Barta's bound for the Heisenberg model on a 20-site fragment of the square lattice

For 20 spins 1/2, H = Σ Sᵢ·Sⱼ over 29 bonds: the path 1–2–…–6, the path 7–8–…–14, the path 15–16–…–20, 1–8, 2–9, 3–10, 4–11, 5–12, 6–13, 8–15, 9–16, 10–17, 11–18, 12–19, 13–20. Bound the lowest energy E with total Sᶻ = 0, and the step from E to the lowest energy with Sᶻ = 1.

Bounds are rounded outwards (lower ones down, upper ones up) unless marked “about”. Errors and the step's range come from the printed bounds.

Rotating the sublattice {1,3,5,7,9,11,13,15,17,19} by π about z (Marshall) makes every exchange element −1/2, so E ≥ min Hψ/ψ for any ψ > 0 on the 184,756 configurations with 10 spins down. By Lieb–Mattis the ground state has spin (10 − 10)/2 = 0, so E is its energy. If a counts antiparallel bonds, ψ = 1 has Hψ/ψ = 7.25 − a. As a is at most 29 and averages 29×2×10×10/(20×19) = 290/19, −21.75 ≤ E ≤ −8.013.

Take ψ = tᵃ with t = 1.28. Exchanging an antiparallel bond's spins adds −½t^(the change in a) to the diagonal energy. The worst configuration at 14 of the 25 values of a:
a | configurations | down spins of the worst | Hψ/ψ
29 | 2 | {1,3,5,7,9,11,13,15,17,19} | −7.25 − ½(6t⁻³ + 10t⁻⁴ + 8t⁻⁵ + 5t⁻⁶) ≥ −12.276
26 | 20 | {2,3,5,7,9,11,13,15,17,19} | −5.75 − ½(t³ + t⁻¹ + 3t⁻² + 6t⁻³ + 7t⁻⁴ + 5t⁻⁵ + 3t⁻⁶) ≥ −11.908
24 | 170 | {1,3,5,7,9,11,12,13,15,17} | −4.75 − ½(t⁵ + 1 + 3t⁻¹ + 3t⁻² + 4t⁻³ + 6t⁻⁴ + 4t⁻⁵ + 2t⁻⁶) ≥ −11.937
23 | 432 | {1,3,5,7,10,11,13,15,17,19} | −4.25 − ½(t⁶ + 2 + 3t⁻¹ + 4t⁻² + 5t⁻³ + 5t⁻⁴ + 2t⁻⁵ + t⁻⁶) ≥ −12.370
22 | 1092 | {1,3,5,8,10,11,13,15,17,19} | −3.75 − ½(t⁴ + t² + 3t + 2 + 2t⁻² + 5t⁻³ + 5t⁻⁴ + 2t⁻⁵ + t⁻⁶) ≥ −11.970
20 | 4990 | {1,3,6,7,10,11,13,15,17,19} | −2.75 − ½(t⁶ + t³ + 3 + 5t⁻¹ + 6t⁻² + 3t⁻³ + t⁻⁴) ≥ −12.184
18 | 15,388 | {1,3,5,8,10,12,13,15,17,19} | −1.75 − ½(t⁴ + 3t² + 3t + 6 + 3t⁻¹ + 2t⁻²) ≥ −12.253
16 | 27,866 | {2,4,5,7,9,12,14,16,17,19} | −0.75 − ½(2t³ + 4t² + 6t + 4) ≥ −11.964
14 | 26,402 | {1,6,8…13,17,18} | 0.25 − ½(2t⁵ + 4t² + 8t) ≥ −11.583
12 | 12,506 | {1,4,7,8,11…15,18} | 1.25 − ½(2t⁶ + 2t³ + 4t² + 2t + 2) ≥ −10.802
10 | 3246 | {2,3,6,7,9,10,13,14,16,17} | 2.25 − ½(t⁶ + 4t⁴ + 3t³ + t² + t) ≥ −9.923
8 | 512 | {1,2,5…9,12,13,14} | 3.25 − ½(6t⁴ + 2t³) ≥ −6.901
6 | 60 | {1,2,6,7,8,9,13,14,15,16} | 4.25 − ½(t⁶ + 3t⁴ + t³ + t²) ≥ −3.844
3 | 2 | {1,2,3,7,8,9,10,15,16,17} | 5.75 − ½(t⁶ + 2t⁴) ≥ 0.866
The other values of a give at least −12.319, so E ≥ −12.370. Raising t worsens the row a = 23, and lowering it a = 29. Numerically, those values of a hold 8.8% and 8.4% of the true state's weight.

For comparison, H is the sum of the stars of 1, 2, 3 and 4 bonds around {1,3,5,7,9,11,13,15,17,19}, with the minima −(1 + 2)/4, −(2 + 2)/4, −(3 + 2)/4 and −(4 + 2)/4, so E ≥ −0.75 − 2×1 − 4×1.25 − 3×1.5 = −12.25.

The eigenvector certifies −10.75280 ≤ E ≤ −10.75279. Barta's and Rayleigh's bounds, each optimized, with parameters counted after symmetry and errors relative to that upper end:
  tᵃ (1 parameter, 0.4 s): −12.370 (15%) and −10.312 (4.1%)
  a factor per bond (10 parameters, 0.7 s): −11.869 (10%) and −10.439 (2.9%)
  + pairs at distance 2 (24 parameters, 2 s): −11.647 (8.3%) and −10.555 (1.8%)
  + all pairs (54 parameters, 9 s): −11.278 (4.9%) and −10.649 (0.97%)
Rayleigh's best t is about 1.387, and at its unrounded value Barta's bound is about −17.0.

With 9 spins down, such functions give [−11.214, −10.585]. So by them alone the singlet–triplet gap lies between −11.214 + 10.649 = −0.565 and −10.585 + 11.278 = 0.693, which doesn't even show its sign. That sector's eigenvector certifies [−10.66701, −10.66700], and the two eigenvectors narrow the difference to [0.08578, 0.0858].